Band minimum with anisotropic spin–orbit coupling, in a rectangular lattice with plane group p2mg

A spin-½ particle in the infinite plane has H = p² + 1.5 p₁σy − 0.75 p₂σx + V, where p₁ and p₂ are the components of −i∇ along ∇x and across it (on the side of ∇y), and

V = −0.3 C₁ + 0.3 C₂ − 0.1 C₃
C₁ = cos y
C₂ = sin x sin y
C₃ = cos 2x

The coordinates are the phases bᵢ·r of the cell's reciprocal basis, so ∇² = ∂x² + 0.75∂y², with energies in units of ħ²b₁²/2m. Reciprocal vectors G = (h, j) have integer entries, and |G|² = h² + 0.75j². Bound its least energy E₁ over all Bloch vectors.

Bounds are rounded outwards (lower ones down, upper ones up), and squared distances are rounded up. Percentages come from the printed numbers.

Term by term V ≥ −(0.3×1 + 0.3×1 + 0.1×1) = −0.7, and subdividing the cell proves V ≥ v = −0.401. First bound E₀, the least energy of p² + V, whose eigenfunction is positive and so fully symmetric.

function | t = p² | mean square
f₁ = 1 | 0 | 1
f₂ = cos y | 0.75 | 1/2
f₃ = sin x sin y | 1.75 | 1/4
f₄ = cos 2y | 3 | 1/2
f₅ = cos 2x | 4 | 1/2
f₆ = sin x sin 2y | 4 | 1/4
f₇ = cos 2x cos y | 4.75 | 1/4

C₁f₁ = f₂
C₂f₁ = f₃
C₃f₁ = f₅
Vf₁ = −0.3 f₂ + 0.3 f₃ − 0.1 f₅
C₁f₂ = (1/2) f₁ + (1/2) f₄
C₂f₂ = (1/2) f₆
C₃f₂ = f₇
Vf₂ = −0.15 f₁ − 0.15 f₄ + 0.15 f₆ − 0.1 f₇

Orthogonal to f₁ and f₂, p² + V ≥ t + v ≥ 1.75 − 0.401 = 1.349. So E = −0.073 is a lower bound if the Schur complement of p² + V − E on f₁ and f₂ is nonnegative. Each other function lowers that by at most the product of its couplings over t + v − E, which leaves [[a, b], [b, c]], with
a = 0.073 − 0.0225/1.422 − 0.005/3.672 ≥ 0.0558
c = 0.4115 − 0.01125/2.672 − 0.005625/3.672 − 0.0025/4.422 ≥ 0.4051
b = −0.15
As a > 0 and ac ≥ b², E₀ ≥ −0.073. From above, f₁ + u f₂ has energy (−0.3 u + 0.375 u²)/(1 + 0.5 u²), and u = 0.37 gives E₀ ≤ −0.055. More functions give −0.0688 ≤ E₀ ≤ −0.0687.

Without V the least energy is min [p² − 1.5 |p|] = −0.5625, so E₁ ≥ −0.964. Multiplying the minimizing spinor plane wave by that eigenfunction gives E₁ ≤ E₀ − 0.5625 ≤ −0.631. Completing squares, H = (p₁ + 0.75σy)² + (p₂ − 0.375σx)² − 0.703125 + V. A gauge field, even a matrix one, can't bring the kinetic energy below that of the spinor's modulus, so this diamagnetic inequality gives E₁ ≥ E₀ − 0.703125 ≥ −0.772. Or give a share s of p² to the spin terms and the rest to V, and add the two parts' least energies. These rows include the best of s = 0.1, 0.2, …, 0.9:

s | spin part ≥ | lattice part ≥ | E₁ ≥
0.7 | −0.804 | −0.161 | −0.965
0.9 | −0.625 | −0.240 | −0.865

V's symmetries, with the spin turned to match, and time reversal leave 1/4 of the zone, a quadrilateral with corners Γ = (0, 0), Y = (0, 1/2), X = (1/2, 0) and S = (1/2, 1/2). Keep 82 spinor waves, and use H ≥ p² − 1.5 |p| − 0.401 on the rest, with |p| ≥ |G| − max |k|, in a Schur complement at energy 0.5, to get a lower matrix. Cut the domain into cells, and let μ be the lower matrix's least eigenvalue at k, which is at most the lowest band there. For any point c, μ − |k − c|² is concave in k, so its least value at the corners bounds the whole cell. With rounded entries, eight triangles give E₁ ≥ −0.648:

corners | μ there | c | squared distance to c | least difference
Γ, Y, (1/4, 1/4) | −0.581, −0.527, −0.623 | (0.17, 0.18) | 0.054, 0.106, 0.011 | −0.635
Γ, (1/4, 0), (1/8, 1/8) | −0.581, −0.644, −0.622 | (0.24, 0.01) | 0.058, 0.001, 0.024 | −0.646
(1/8, 1/8), (1/4, 0), (1/4, 1/4) | −0.622, −0.644, −0.623 | (0.25, 0.07) | 0.018, 0.004, 0.025 | −0.648
(1/4, 0), (3/8, 1/8), (1/4, 1/8) | −0.644, −0.625, −0.638 | (0.26, 0.03) | 0.001, 0.020, 0.007 | −0.645
(1/4, 0), X, (3/8, 1/8) | −0.644, −0.586, −0.625 | (0.27, 0.02) | 0.001, 0.054, 0.020 | −0.645
(1/4, 1/8), (3/8, 1/8), (1/4, 1/4) | −0.638, −0.625, −0.623 | (0.26, 0.12) | 0.001, 0.014, 0.013 | −0.639
(1/4, 1/4), Y, S | −0.623, −0.527, −0.551 | (0.27, 0.32) | 0.005, 0.098, 0.078 | −0.629
(1/4, 1/4), X, S | −0.623, −0.586, −0.551 | (0.36, 0.2) | 0.014, 0.050, 0.088 | −0.639

Ritz's value at (1/4, 0) gives E₁ ≤ −0.643420. The slack is the distance to the best upper bound, as a share of E₀ − E₁ ≈ 0.575. Now bisect the worst cell repeatedly, each half keeping its parent's bound if that is better. Here the corner values and distances aren't rounded.

method | E₁ ≥ | slack | time
diamagnetic | −0.772 | 22% | –
sharing, s = 0.9 | −0.865 | 39% | –
two triangles | −0.677 | 5.8% | 13 ms
eight triangles | −0.6472 | 0.66% | 75 ms
30 triangles | −0.643476 | 0.0097% | 0.3 s

So −0.643476 ≤ E₁ ≤ −0.643420. At Γ the band is at least −0.581, so the minimum isn't there. The spin terms gain between 1.02 and 1.03 times what they do without V. At other couplings:

spin–orbit terms times | E₀ − E₁ | without V | a near-best k
0.5 | [0.146, 0.147] | 0.141 | (0.37, 0)
1 | [0.574, 0.575] | 0.563 | (0.25, 0)
1.5 | [1.280, 1.281] | 1.266 | (0.12, 0)